Handy–Bessis bounds for the potential 0.1x⁴ + 0.5x³ on x > 0

A particle is held in x > 0 by a hard wall, where ψ = 0. It has H = ½p² + V, with V = 0.1x⁴ + 0.5x³ and ħ = m = 1. Bound the lowest level, E₀.

Bounds, including derived ones, are rounded outwards (lower ones down, upper ones up). Widths come from the printed numbers.

The lowest state has no node, so μₜ = ∫xᵗψ dx are the moments of a positive measure. For a test function h, (H − E)h = R with
  R = −0.5h″ + (0.1x⁴ + 0.5x³ − E)h.
At E = E₀, ∫Rψ dx = −σh(0), where σ = 0.5|ψ′| at x = 0. Taking h = xᵗ gives
  0.1μₜ₊₄ + 0.5μₜ₊₃ − Eμₜ − 0.5t(t − 1)μₜ₋₂ + σδₜ₀ = 0
With μ₀ = 1, in terms of E, μ₁, μ₂, μ₃ and μ₄,
  σ = E − 0.5μ₃ − 0.1μ₄
  μ₅ = 10Eμ₁ − 5μ₄
  μ₆ = 10 − 50Eμ₁ + 10Eμ₂ + 25μ₄
  μ₇ = −50 + 30μ₁ + 250Eμ₁ − 50Eμ₂ + 10Eμ₃ − 125μ₄

Their Hankel matrix must be positive, also when weighted by x. For instance,
  μ₃μ₅ − μ₄² = 10Eμ₁μ₃ − 5μ₃μ₄ − μ₄² ≥ 0
  μ₄μ₆ − μ₅² = 10μ₄ − 100E²μ₁² + 50Eμ₁μ₄ + 10Eμ₂μ₄ ≥ 0
Where that fails, some h has R > 0 and is not negative at a wall, which the integral above forbids at E₀. At E = 1.4,
  h = x⁴ − 14x² + 21x + 0.8
  h″ = 12x² − 28
  R = 0.1x⁸ + 0.5x⁷ − 1.4x⁶ − 4.9x⁵ + 9.18x⁴ + 0.4x³ + 13.6x² − 29.4x + 12.88
R is positive for x > 0, with minimum 0.18 at x ≈ 0.794. As h > 0 too, the local energy E + R/h exceeds E, and E₀ > 1.4 (Barta).
At E = 2.1,
  h = x⁶ + 10x⁵ − 90x⁴ + 190x³ − 60x² − 113x + 1
  h″ = 30x⁴ + 200x³ − 1080x² + 1140x − 120
  R = 0.1x¹⁰ + 1.5x⁹ − 4x⁸ − 26x⁷ + 86.9x⁶ − 62.3x⁵ + 117.6x⁴ − 498.5x³ + 666x² − 332.7x + 57.9
R is positive for x > 0, with minimum 1.1 at x ≈ 1.34. Here h(0) = 1, and h changes sign at x ≈ 0.00881 and 2.03. Kept only where h < 0, so that hR < 0, the test function is a trial state of energy below E, so E₀ < 2.1.
The table has the best bounds found as more moments are used, each with an exactly checked h. Diagonalization guides the search for E. The interval's width is relative to the first excitation energy, E₁ − E₀ ≈ 3.48.

moments up to | matrix size | E₀ | width | seconds
x⁴ | 3 | ≥ −0.1 | — | 0.03
x⁶ | 4 | ≥ −0.1 | — | 0.03
x⁸ | 5 | ≥ 1.53 | — | 0.03
x¹⁰ | 6 | [1.70, 2.03] | 0.095 | 0.04
x¹² | 7 | [1.869, 1.928] | 0.017 | 0.05
x¹⁴ | 8 | [1.8890, 1.900] | 0.0032 | 0.05
x¹⁶ | 9 | [1.8919, 1.8940] | 6.0×10⁻⁴ | 0.07
x²⁰ | 11 | [1.89340, 1.893481] | 2.3×10⁻⁵ | 0.1
x²⁴ | 13 | [1.8934686, 1.89347057] | 5.7×10⁻⁷ | 0.2
x²⁸ | 15 | [1.89347007, 1.89347012] | 1.4×10⁻⁸ | 0.2

With moments up to x¹⁰: without the matrix weighted by x, only E₀ ≥ 1.48 is found. Any positive factor may multiply both the measure and the test function, which changes the recursion. With moments up to x¹⁰, and factors scaled to the diagonalized state's size:

factor | E₀ | width
exp(−0.7x) | [1.70, 1.96] | 0.075
exp(−2x) | [1.850, 2.16] | 0.089
exp(−4x) | [1.72, 2.03] | 0.089
exp(−0.3x²) | [1.83, 1.914] | 0.024
exp(−0.8x²) | [1.885, 1.902] | 0.0049
exp(−2x²) | [−30.8, 2.30] | 9.5

With the factor exp(−0.8x²),
  R = −0.5h″ + 1.6xh′ + (0.1x⁴ + 0.5x³ − 1.28x² + 0.8 − E)h
  0.1μₜ₊₄ + 0.5μₜ₊₃ − 1.28μₜ₊₂ + [0.8(2t + 1) − E]μₜ − 0.5t(t − 1)μₜ₋₂ + σδₜ₀ = 0
At E = 1.88,
  h = x⁶ − 5x⁵ + 3x⁴ + 6.6x³ − 0.6x² + 44x + 0.01
  h′ = 6x⁵ − 25x⁴ + 12x³ + 19.8x² − 1.2x + 44
  h″ = 30x⁴ − 100x³ + 36x² + 39.6x − 1.2
  R = 0.1x¹⁰ − 3.48x⁸ + 8.56x⁷ + 7.92x⁶ − 38.948x⁵ + 23.729x⁴ + 18.237x³ − 19.2848x² + 3.08x + 0.5892
R is positive for x > 0, with minimum 0.016 at x ≈ 0.548. Also h > 0, so E₀ > 1.88.
At E = 1.95,
  h = x⁴ − 2x³ − 0.1x² − 6.5x + 0.01
  h′ = 4x³ − 6x² − 0.2x − 6.5
  h″ = 12x² − 12x − 0.2
  R = 0.1x⁸ + 0.3x⁷ − 2.29x⁶ + 1.86x⁵ + 2.129x⁴ + 1.025x³ − 6.2178x² + 3.075x + 0.0885
R is positive for x > 0, with minimum 0.031 at x ≈ 0.889. Here h(0) = 0.01, and h changes sign at x ≈ 0.00154 and 2.84, so E₀ < 1.95.

moments up to | E₀ with this factor | width | seconds
x⁴ | ≥ 0.01 | — | 0.02
x⁶ | ≥ 0.7 | — | 0.1
x⁸ | [1.74, 1.933] | 0.055 | 0.04
x¹⁰ | [1.885, 1.902] | 0.0049 | 0.05
x¹² | [1.89304, 1.8951] | 5.9×10⁻⁴ | 0.06
x¹⁴ | [1.89332, 1.893489] | 4.9×10⁻⁵ | 0.07
x¹⁶ | [1.8934685, 1.893487] | 5.3×10⁻⁶ | 0.1
x²⁰ | [1.89347003, 1.89347017] | 4.0×10⁻⁸ | 0.2

Together, these bounds put E₀ in [1.89347007, 1.89347012].

Let E* be the lowest level for V = 0.1x⁴ + 0.25x³. With test functions exp(−0.8x²) h,
  R = −0.5h″ + 1.6xh′ + (0.1x⁴ + 0.25x³ − 1.28x² + 0.8 − E)h
  0.1μₜ₊₄ + 0.25μₜ₊₃ − 1.28μₜ₊₂ + [0.8(2t + 1) − E]μₜ − 0.5t(t − 1)μₜ₋₂ + σδₜ₀ = 0
  σ = −0.8 + E + 1.28μ₂ − 0.25μ₃ − 0.1μ₄
  μ₅ = −24μ₁ + 10Eμ₁ + 12.8μ₃ − 2.5μ₄
  μ₆ = 10 + 60μ₁ − 25Eμ₁ − 40μ₂ + 10Eμ₂ − 32μ₃ + 19.05μ₄
At E = 1.5,
  h = x⁴ + 1000x³ − 40x² + 3500x + 10
  h′ = 4x³ + 3000x² − 80x + 3500
  h″ = 12x² + 6000x − 80
  R = 0.1x⁸ + 100.25x⁷ + 244.72x⁶ − 940x⁵ + 932.9x⁴ − 377.5x³ − 118.8x² + 150x + 33
R is positive for x > 0, with minimum 25 at x ≈ 1.01. Also h > 0, so E* > 1.5.
At E = 1.74,
  h = x⁴ − 3x³ − 0.3x² − 6x + 0.1
  h′ = 4x³ − 9x² − 0.6x − 6
  h″ = 12x² − 18x − 0.6
  R = 0.1x⁸ − 0.05x⁷ − 2.06x⁶ + 3.165x⁵ + 4.354x⁴ − 3.875x³ − 6.806x² + 5.04x + 0.206
R is positive for x > 0, with minimum 0.041 at x ≈ 0.940. Here h(0) = 0.1, and h changes sign at x ≈ 0.0167 and 3.56, so E* < 1.74.
Moments up to x²⁰ put E* in [1.56693842, 1.56693860], and E* − E₀ in [−0.32653170, −0.32653147].